Gap of a valence-bond solid of spin 3

An infinite chain repeats the sites A, B, of spins 3, 3. H = Σhᵢ has 2P(4) + P(5) + 2P(6) on AB and 2P(4) + 3P(5) + 3P(6) on BA, where P(J) projects two neighbours on total spin J. Bound the bulk gap Δ.

All bounds are rounded outwards (lower ones down, upper ones up). The percentage width comes from the printed bounds, as does the percentage after “at least”, which is rounded down.

The ground state Ω has n = 3, 3 spin-½ singlets on AB, BA, which caps J at 3, 3, and is unique by the AKLT argument. With x = Sᵢ·Sᵢ₊₁:
AB: J = 0, 1, 2, 3, 4, 5, 6 has x = −12, −11, −9, −6, −2, 3, 9, so h = (x + 12)(x + 11)(x + 9)(x + 6)(3x² − 37x + 94)/226800
BA: J = 0, 1, 2, 3, 4, 5, 6 has x = −12, −11, −9, −6, −2, 3, 9, so h = (x + 12)(x + 11)(x + 9)(x + 6)(13x² − 178x + 582)/1247400

Upper bounds. The single mode ΣuᵢSᵢᶻΩ is orthogonal to Ω. Sᵢᶻ raises a bond's total spin J by at most 1, so the bond costs K|uᵢ − uᵢ₊₁|², with K the product of the top J's probability, the mean squared matrix element and the first penalty. Correlations are ⟨SᵢᶻSⱼᶻ⟩ = (Sᵢ+1)(Sⱼ+1)/3 times −n/(n+2) for each bond between.
bond | J: probability | squared element | K | −n/(n+2)
AB | 0: 1/7, 1: 12/35, 2: 12/35, 3: 6/35 | 3 → 4: 11/7 | 132/245 | −3/5
BA | 0: 1/7, 1: 12/35, 2: 12/35, 3: 6/35 | 3 → 4: 11/7 | 132/245 | −3/5
For uᵢ = (−1)ⁱ a cell has energy 1056/245 and squared norm 40, so Δ ≤ 132/1225. Optimizing a plane wave that alters Ω's matrix-product tensors on 1, 2 sites (24, 152 parameters, 0.1 s) gives Δ ≤ 132/1225, 0.0645 at a phase per cell of 0. On 1 site, waves with Sᶻ = 0, 1, 2 give 132/1225, 132/1225, 0.278.

On three sites the penalized spins of the two bonds overlap by 6j symbols. The lowest sectors of h₁ + h₂ with several states in which both bonds can be penalized:
sites | total spin | bond spins | overlaps | least nonzero level
ABA | 1 | 4 × 4 | [[3/14]] | 11/7
ABA | 2 | 4,5 × 4,5 | [[1/2,1/7], [1/7,1/42]] | 28812E⁴ − 230496E³ + 629111E² − 674828E + 245025 = 0, E = 0.8348
ABA | 3 | 4,5,6 × 4,5,6 | [[97/154,17√11/154,3√13/154], [17√11/154,3/28,√143/924], [3√13/154,√143/924,1/924]] | 0.3224
ABA | 4 | 4,5,6 × 4,5,6 | [[9/22,13√429/462,√195/66], [13√429/462,23/84,√55/132], [√195/66,√55/132,1/132]] | 0.05594
ABA | 5 | 4,5,6 × 4,5,6 | [[−23/154,2√11/11,3√10/22], [2√11/11,1/2,√110/66], [3√10/22,√110/66,1/33]] | 0.7122
ABA | 6 | 4,5,6 × 4,5,6 | [[−13/22,1/√22,3√6/11], [1/√22,2/3,2√33/33], [3√6/11,2√33/33,1/11]] | 33E⁴ − 429E³ + 1990E² − 3840E + 2534 = 0, E = 1.419
BAB has the same least levels as ABA.
Over all sectors, listed or not, the nonzero levels are at least 0.0559 on ABA and BAB. As H² ≥ Σ(hᵢ + hᵢ₊₁)² − Σhᵢ², and h² is at most its largest weight times h, H² ≥ γH holds with γ, set by BA, equal to 0.0559 + 0.0559 − 3, which is not positive.

Lower bounds. Let εₘ be the least nonzero level of m consecutive terms with open ends. Terms more than 1 apart commute, so their products are ≥ 0, and ‖h‖ ≤ 3. Squaring the block and adding its translates, as Knabe did, then gives Δ ≥ (mεₘ − 3)/(m − 1), which no length below makes positive. More flexibly, a semidefinite program makes Σᵢⱼhᵢhⱼ/(m − |i − j|) − γΣhᵢ/m + Y⊗1 − 1⊗Y ≥ 0 on the block, where Y acts on the excited states of m − 1 terms, within each total spin. Over all translates Y cancels and only distant products are missing, so H² ≥ γH and Δ ≥ γ.
m | largest matrix | εₘ ≥ | its total spin and sites | unknowns in Y | γ | seconds
2 | 7 | 0.0559 | 4, ABA | 6 | fails (≈ −1.8) | 0.07
3 | 33 | 0.0482 | 1, BABA | 180 | fails (≈ −0.25) | 0.5
4 | 189 | 0.0576 | 4, ABABA | 5786 | 0.0152 | 55

What mattered at m = 4. Each version of that inequality is limited by a worst block state (uncertified), whose products at distance 0, 1, … add up to about the best γ, in units of its energy. With Y = 0 it has 11, 39, 39, 11% of its energy on successive terms (averaged over degenerate states), whereas Y forces equal shares, on average over where the block starts.
version | % of its energy in the leading parts of h | products by distance | γ
Y = 0 | AB(4): 52, BA(4): 32, BA(5): 12, AB(5): 3, the rest: 1 | 2.100, −2.738, 0.203, 0.020 | none
no products beyond distance 1 | AB(4): 34, BA(4): 26, AB(5): 21, BA(5): 16, the rest: 3 | 1.953, −2.610 | none
full | AB(4): 37, BA(4): 35, AB(5): 18, BA(5): 9, the rest: 1 | 1.9109, −2.2696, 0.3606, 0.0134 | 0.0152

So 0.0152 ≤ Δ ≤ 0.0645, a width of 76% of the upper bound. The bound from the best explicit u above is too high by at least 67%.